Sums of squares for a spin-½ chain with YXY, X and Z terms

Each site n ∈ ℤ has a spin ½, with Pauli matrices Xₙ, Yₙ, Zₙ, and

H = Σₙ [−YₙXₙ₊₁Yₙ₊₂ − 0.5 (Xₙ + Zₙ)].

Bound the ground-state energy per site, e, by writing H as a constant plus squares.

Bounds are rounded outwards (lower ones down, upper ones up), but values after ≈ are rounded to the nearest. Gaps come from the printed numbers.

Term by term, e ≥ −2. Anticommuting terms do better: (−Y₁X₂Y₃ − 0.5X₁ − 0.5Z₁)² = 1.5, so e ≥ −√1.5 ≥ −1.225.

A square A†A has a nonnegative mean, and a Pauli string's lies in [−1, 1]. Write ≃ for equality once summed over translates.
A = 4 − 2Z₃ − X₁X₃ − Z₁X₃ − 3Y₃X₄Y₅ has A†A = 31 − 16Z₃ − 8X₁X₃ − 8Z₁X₃ − 24Y₃X₄Y₅ ≃ 31 − 16Z₁ − 8X₁X₃ − 8Z₁X₃ − 24Y₁X₂Y₃.
B = 5 + 11iY₃ − 4Z₃ − 9iY₁X₂ − 3iX₁Y₃ − 3iZ₁Y₃ − 4Y₃X₄Y₅ has B†B = 277 − 66X₁ − 66Z₁ − 88X₃ − 40Z₃ + 24X₁X₃ + 24Z₁X₃ − 198Y₁X₂Y₃ − 40Y₃X₄Y₅ ≃ 277 − 154X₁ − 106Z₁ + 24X₁X₃ + 24Z₁X₃ − 238Y₁X₂Y₃.
The summand of H is then ≃ (3/310) A†A + (1/310) B†B − 37/31 − (1/310) X₁ − (1/310) Z₁, so e ≥ −37/31 − 1/310 − 1/310 = −6/5 ≈ −1.2000.

Matrix-product states of bond dimension χ give e ≤ −0.863 (χ = 2), −1.105 (χ = 4) and −1.108 (χ = 8 to 32). From its unrounded means, the best has ⟨A†A⟩ = 5.5 and ⟨B†B⟩ = 10.2. With their weights these contribute 0.053 + 0.033 = 0.086 to its excess of about 0.092 over −6/5, and the leftover strings the rest. The best product state found has −0.857, which puts the correlation energy at about 0.251. Gaps to −1.108 below are fractions of that.

A semidefinite program finds the best squares built from all strings, of limited length, in a window of sites, with leftover terms of H bounded by their size:

most factors | most sites spanned | window | strings | e ≥ | gap | time
1 | 1 | 4 | 13 | −1.708 | 239% | 0.01 s
1 | 1 | 12 | 37 | −1.708 | 239% | 0.02 s
2 | 2 | 4 | 40 | −1.161 | 21% | 0.02 s
2 | 2 | 10 | 112 | −1.131 | 9.2% | 0.3 s
2 | 3 | 6 | 100 | −1.125 | 6.8% | 0.2 s
3 | 3 | 4 | 112 | −1.151 | 17% | 0.1 s
3 | 3 | 6 | 208 | −1.122 | 5.6% | 2 s
2 | 3 | 10 | 184 | −1.120 | 4.8% | 2 s

So −1.120 ≤ e ≤ −1.108. The lower bound comes from the row (2, 3, 10), by a separate certificate that is not printed. The row (2, 3, 6) falls from −1.125 to −1.128 when the squares may not use Yₙ anywhere, −1.127 without ZₙYₙ₊₁, −1.127 without YₙZₙ₊₁, −1.127 without Xₙ, −1.127 without YₙYₙ₊₁, −1.126 without YₙYₙ₊₂, −1.126 without YₙXₙ₊₁ and −1.126 without XₙYₙ₊₁. Other strings, which it uses no more than these, were not tested.

uncertified mean | best row's optimum | trial state
YₙXₙ₊₁Yₙ₊₂ | 0.851 | 0.879
Xₙ | 0.318 | 0.270
Zₙ | 0.218 | 0.189
XₙXₙ₊₂ | 0.199 | 0.096
ZₙXₙ₊₂ | 0.155 | 0.076